Temple and Schur bounds for Fe₃Cu₂ as a triangular bipyramid

Sites 1, 3 are Cu²⁺ (s = 1/2); sites 2, 4, 5 are Fe³⁺ (s = 5/2). H = Σ J Sᵢ·Sⱼ over 9 bonds (model values, cm⁻¹):
J = 60 on 1–2
J = 50 on 2–3
J = 40 on 1–4, 1–5, 3–4, 3–5
J = 24 on 2–4
J = 20 on 2–5
J = 10 on 1–3
Bound E(S), the lowest energy of total spin S, and find the ground state's spin.

Bounds are rounded outwards (lower ones down, upper ones up), and the squared elements w and the terms of Schur's sum are rounded up. Errors and differences come from the printed numbers.

With S(…) summing spins, H is H₀ = 10 S₁·S₃ + 20 S₂·S(4,5) + 40 S(1,3)·S(2,4,5) plus V = 20 S₁·S₂ + 10 S₂·S₃ + 4 S₂·S₄. If S(1,3), S(4,5) and S(2,4,5) have spins a, b and c, H₀ has Kambe's levels ε = −15 a(a+1) − 10 b(b+1) − 10 c(c+1) + 20 S(S+1) − 95. Piece by piece,
  4 S₂·S(1,3,4) ≥ −4×(5/2)×(7/2 + 1) = −45
  6 S₂·S(1,3) ≥ −6×1×(5/2 + 1) = −21
  10 S₁·S₂ ≥ −10×(1/2)×(5/2 + 1) = −17.5
Pairs in several pieces get their full J: 10 + 6 + 4 = 20 on 1–2; 6 + 4 = 10 on 2–3. So V ≥ −45 − 21 − 17.5 = −83.5.

By Weyl, a sector's nth level is at least its nth ε − 83.5; ρ is this bound for n = 2. Its first Kambe state has ⟨H⟩ = η ≥ E, where each bond of V adds J × projection factors × the dot product of the groups it joins. V's squared elements w to other states follow from 6j symbols, and only nonzero ones are listed. Temple gives E ≥ η − Σw/(ρ − η) if η < ρ. The Schur complement gives E ≥ L if L < ρ and Σ w/(ε − 83.5 − L) ≤ η − L.

S = 3/2, 16 multiplets: (a, b, c) = (1, 5, 5/2) at ε = −437.5, (1, 4, 5/2) at −337.5, (1, 4, 3/2) at −287.5, (0, 4, 3/2) at −257.5, …
  η = −437.5 + 20×(1/2)×(−5/7)×(−7/2) + 10×(−5/7)×(1/2)×(−7/2) + 4×(1/2)×(−15) = −430, and ρ = −421.
  To (1, 4, 5/2) at −337.5: w = 4²×275/144 < 30.556
  Temple: E ≥ −430 − 30.556/9 ≥ −433.396.
  Schur: L = −432.628 works, as 30.556/11.628 ≤ 2.6278 ≤ 2.628.

S = 5/2, 21 multiplets: (a, b, c) = (1, 5, 7/2) at ε = −407.5, (1, 5, 5/2) at −337.5, (0, 5, 5/2) at −307.5, (1, 4, 7/2) at −307.5, …
  η = −407.5 + 20×(1/2)×(−11/63)×(−9/2) + 10×(−11/63)×(1/2)×(−9/2) + 4×(1/2)×(−23/2) = −2931/7, between −418.71429 and −418.71428, and ρ = −421.
  To (1, 5, 5/2) at −337.5: w = (20 + 10)²×75/98 < 688.78
  To (0, 5, 5/2) at −307.5: w = (20 − 10)²×15/14 < 107.15
  To (1, 4, 7/2) at −307.5: w = 4²×4 = 64
  Temple fails, as η ≥ ρ.
  Schur: L = −447.616 works, as 688.78/26.616 + 107.15/56.616 + 64/56.616 ≤ 25.87842 + 1.89258 + 1.13043 = 28.90143 ≤ 28.90171.

S = 7/2, 20 multiplets: (a, b, c) = (1, 5, 9/2) at ε = −357.5, (1, 5, 7/2) at −267.5, (1, 4, 9/2) at −257.5, (0, 5, 7/2) at −237.5, …
  η = −357.5 + 20×(1/2)×(7/99)×(−11/2) + 10×(7/99)×(1/2)×(−11/2) + 4×(1/2)×(−7) = −1132/3, between −377.33334 and −377.33333, and ρ = −351.
  To (1, 5, 7/2) at −267.5: w = (20 + 10)²×637/648 < 884.73
  To (1, 4, 9/2) at −257.5: w = 4²×91/16 = 91
  To (0, 5, 7/2) at −237.5: w = (20 − 10)²×91/72 < 126.39
  Temple: E ≥ −377.33334 − 1102.12/26.33333 ≥ −419.187.
  Schur: L = −398.969 works, as 884.73/47.969 + 91/57.969 + 126.39/77.969 ≤ 18.44379 + 1.56981 + 1.62103 = 21.63463 ≤ 21.63566.

S = 1/2, 8 multiplets: (a, b, c) = (1, 4, 3/2) at ε = −347.5, (1, 3, 3/2) at −267.5, (1, 3, 1/2) at −237.5, (0, 3, 1/2) at −207.5, …
  η = −347.5 + 20×(1/2)×(−1)×(−5/2) + 10×(−1)×(1/2)×(−5/2) + 4×(1/2)×(−25/2) = −335, and ρ = −351.
  To (1, 3, 3/2) at −267.5: w = 4²×75/28 < 42.86
  Temple fails, as η ≥ ρ.
  Schur: L = −353.338 works, as 42.86/2.338 ≤ 18.332 ≤ 18.338.

Diagonalization certifies −430.41626 ≤ E(3/2) ≤ −430.41625. Errors from that upper end, relative to η − E ≈ −430 + 430.41625 = 0.41625, with Schur and Ritz keeping the lowest Kambe states exactly:
  Weyl: ≥ −521 (21762%)
  Temple: ≥ −433.396 (716%)
  1 state: ≥ −432.628 (531%), ≤ −430 (100%)
  2 states: ≥ −430.459 (10%), ≤ −430.380 (8.7%)
  3 states: ≥ −430.4229 (1.6%), ≤ −430.405 (2.7%)
  5 states: ≥ −430.41642 (0.041%), ≤ −430.41587 (0.091%)
Second-order perturbation theory, −430 − 30.556/100 ≈ −430.306, is too high by 26% of η − E.

For other spins Weyl gives E(9/2) ≥ −371 from (1, 5, 11/2), E(11/2) ≥ −281 from (1, 5, 13/2), E(13/2) ≥ −171 from (1, 5, 15/2), and no less for the rest. That leaves S = 3/2 and 5/2 open. With every sector diagonalized, E(5/2) ≤ −430.941 and any other spin has E ≥ −430.41626, so 5/2 is lowest, by at least 0.52474 cm⁻¹.